Free energy of the Ising model with three-spin terms on the kagome lattice

The infinite kagome lattice has sites A, B and C in each cell (x,y). The bonds are A–B, A–B(−1,0), A–C, A–C(0,−1), B–C, B–C(1,−1) and their translates, where a bare letter means cell 0. Each site has a spin + or −, and δᵢⱼ is 1 for equal spins and 0 otherwise. Likewise uᵢ = 1 marks a + spin, and tᵢⱼₖ = 1 three spins whose product is +. The Boltzmann weight has a factor (2/3)^δᵢⱼ for each bond and (4/3)^(tᵢⱼₖ) for each triangle of bonds. Z sums these weights on a box of N sites with free boundaries. Bound p = lim (ln Z)/N, which is −βf per site.

Bounds are rounded outwards (lower ones down, upper ones up). Gaps and percentages come from the printed numbers.

The best product state found is uniform. By Gibbs–Bogoliubov, p is at least any state's entropy plus its mean log weight, here ln 2 + ln(2/3) + (1/3) ln(4/3), so p ≥ 0.3835.

Order the sites by y, then x, then letter, and write the weight as a product of one factor W per site, which depends on that site and on a few earlier ones, its shield. Summing over the last site turns its W into a number R(shield), and so on backwards, so each site multiplies Z by between min R and max R. Moving a positive factor from some sites in one W to their translates in another leaves p unchanged, and can make R more even. Each site is numbered 0, and its shield 1, 2, … is the first k of its list.
A: B(−1,0), C(0,−1), C(1,−1), C(−1,0), C(2,−1), C(−2,0), C(3,−1), C(−3,0), C(4,−1)
B: A, C(1,−1), C(2,−1), C(−1,0), C(3,−1), C(−2,0), C(4,−1), C(−3,0), C(5,−1)
C: B, A, C(−1,0), C(2,−1), C(−2,0), C(1,−1), C(3,−1), C(−3,0), C(4,−1)

With nothing moved, only the sites that interact with site 0 matter.
A: W = (2/3)^(δ₀₁ + δ₀₂) · (4/3)^(t₀₁₂), so R(++) = 16/27 + 1 = 43/27, R(+−) = R(−+) = 2/3 + 8/9 = 14/9, R(−−) = 4/3 + 4/9 = 16/9.
B: W = (2/3)^(δ₀₁ + δ₀₂), so R(++) = R(−−) = 4/9 + 1 = 13/9, R(+−) = R(−+) = 2×2/3 = 4/3.
C: W = (2/3)^(δ₀₁ + δ₀₂) · (4/3)^(t₀₁₂), so R(++) = 16/27 + 1 = 43/27, R(+−) = R(−+) = 2/3 + 8/9 = 14/9, R(−−) = 4/3 + 4/9 = 16/9.
Hence 14/9 × 4/3 × 14/9 ≤ e^(3p) ≤ 16/9 × 13/9 × 16/9, and 0.390 ≤ p ≤ 0.507.

At k = 2, move factors from 1,2 of A to 0,2 of B; 1,2 of C to 0,1 of B; 1 of A to 0 of B; 2 of A to 0 of C; 2 of C to 0 of A and 1 of C to 0 of B.
A: W = (2/3)^(δ₀₁ + δ₀₂) · (4/3)^(t₀₁₂) · (27/29)^δ₁₂ · (22/21)^(−u₀ + u₁ + u₂), so R(++) = 0.578 + 1.022 = 1.600, R(+−) = R(−+) = 0.667 + 0.931 = 1.598, R(−−) = 1.185 + 0.414 = 1.599.
B: W = (2/3)^(δ₀₁ + δ₀₂) · (29/27)^(δ₀₁ + δ₀₂) · (21/22)^(2u₀), so R(++) = 0.467 + 1 = 1.467, R(+−) = R(−+) = 0.652 + 0.716 = 1.368, R(−−) = 0.911 + 0.513 = 1.424.
C: W = (2/3)^(δ₀₁ + δ₀₂) · (4/3)^(t₀₁₂) · (27/29)^δ₁₂ · (21/22)^(u₀ − u₁ − u₂), so R(++) = 0.578 + 1.022 = 1.600, R(+−) = R(−+) = 0.667 + 0.931 = 1.598, R(−−) = 1.185 + 0.414 = 1.599.
Hence, rounding outwards, 1.597 × 1.368 × 1.597 ≤ e^(3p) ≤ 1.600 × 1.468 × 1.600, and 0.416 ≤ p ≤ 0.442.

At k = 3, move factors from 1,2 of A to 0,2 of B; 1,2 of B to 0,3 of A; 1,2 of C to 0,1 of B; 1 of A to 0 of B; 2 of A to 0 of C; 2 of C to 0 of A and 1 of C to 0 of B.
A: W = (2/3)^(δ₀₁ + δ₀₂) · (4/3)^(t₀₁₂) · (13/14)^δ₁₂ · (25/24)^δ₀₃ · (27/26)^u₁ · (20/19)^u₂ · (21/22)^u₀, so R(+++) = 1.613, R(++−) = 1.631, R(+−+) = 0.688 + 0.923 = 1.611, R(+−−) = 1.622, R(−++) = 1.633, R(−+−) = 0.670 + 0.975 = 1.645, R(−−+) = 1.644, R(−−−) = 1.612.
B: W = (2/3)^(δ₀₁ + δ₀₂) · (14/13)^δ₀₂ · (24/25)^δ₁₂ · (29/27)^δ₀₁ · (26/27)^u₀ · (21/22)^u₀, so R(+++) = R(++−) = 0.454 + 0.960 = 1.414, R(+−+) = R(+−−) = 0.658 + 0.718 = 1.376, R(−++) = R(−+−) = 0.660 + 0.716 = 1.376, R(−−+) = R(−−−) = 0.882 + 0.494 = 1.376.
C: W = (2/3)^(δ₀₁ + δ₀₂) · (4/3)^(t₀₁₂) · (27/29)^δ₁₂ · (19/20)^u₀ · (22/21)^(u₁ + u₂), so R(+++) = R(++−) = 0.575 + 1.022 = 1.597, R(−−+) = R(−−−) = 1.179 + 0.414 = 1.593, and otherwise R = 1.595.
Hence, rounding outwards, 1.611 × 1.375 × 1.593 ≤ e^(3p) ≤ 1.645 × 1.414 × 1.598, and 0.420 ≤ p ≤ 0.438.

Next, arbitrary moved factors are optimized for each side separately, the lower one by a local search. The upper bound is then the Markov entropy decomposition, which replaces the entropy per site by that of a site given its shield. Gaps are relative to Δ = p − 0.3836, the gain over uniformly random states, which is 0.0427 at the midpoint of the best bounds.
k | shield states | p ≥ | p ≤ | gap/Δ | time
2 | 12 | 0.417 | 0.436 | 44% | 0.06 s
3 | 24 | 0.42582 | 0.42678 | 2.2% | 0.06 s
4 | 48 | 0.42602 | 0.42662 | 1.4% | 0.08 s
5 | 96 | 0.42626 | 0.42638 | 0.28% | 0.1 s
6 | 192 | 0.426313 | 0.426334 | 0.049% | 0.1 s
7 | 384 | 0.4263219 | 0.4263250 | 0.0073% | 0.2 s
8 | 768 | 0.42632316 | 0.42632386 | 0.0016% | 0.6 s
9 | 1,536 | 0.426323455 | 0.426323556 | 0.00024% | 2 s

Adding C(1,−1) for A, C(2,−1) for B and C(−1,0) for C at k = 3 divides the gap by 20, while adding C(−1,0) for A, C(−1,0) for B and C(2,−1) for C at k = 4 removes 38% of it. At k = 7, the upper bound is 0.507 with nothing moved, 0.4660 with one-site factors, 0.42748 with pairs, 0.4263507 with triples, 0.4263251 with four-site factors and 0.4263250 with all.

The local distribution that attains the k = 9 upper bound has, uncertified, ⟨δᵢⱼ⟩ = 0.419 and ⟨tᵢⱼₖ⟩ = 0.576, against 0.500 and 0.500 in the product state. With the weight (4/3)^(tᵢⱼₖ) changed to w^(tᵢⱼₖ), w = 2000/1503 gives p ≤ 0.425557270 and w = 167/125 gives p ≤ 0.427090530. As p is convex in ln w, with slope (2/3)⟨tᵢⱼₖ⟩, chords to p ≥ 0.426323455 prove 0.57521 ≤ ⟨tᵢⱼₖ⟩ ≤ 0.57589, averaged over triangles.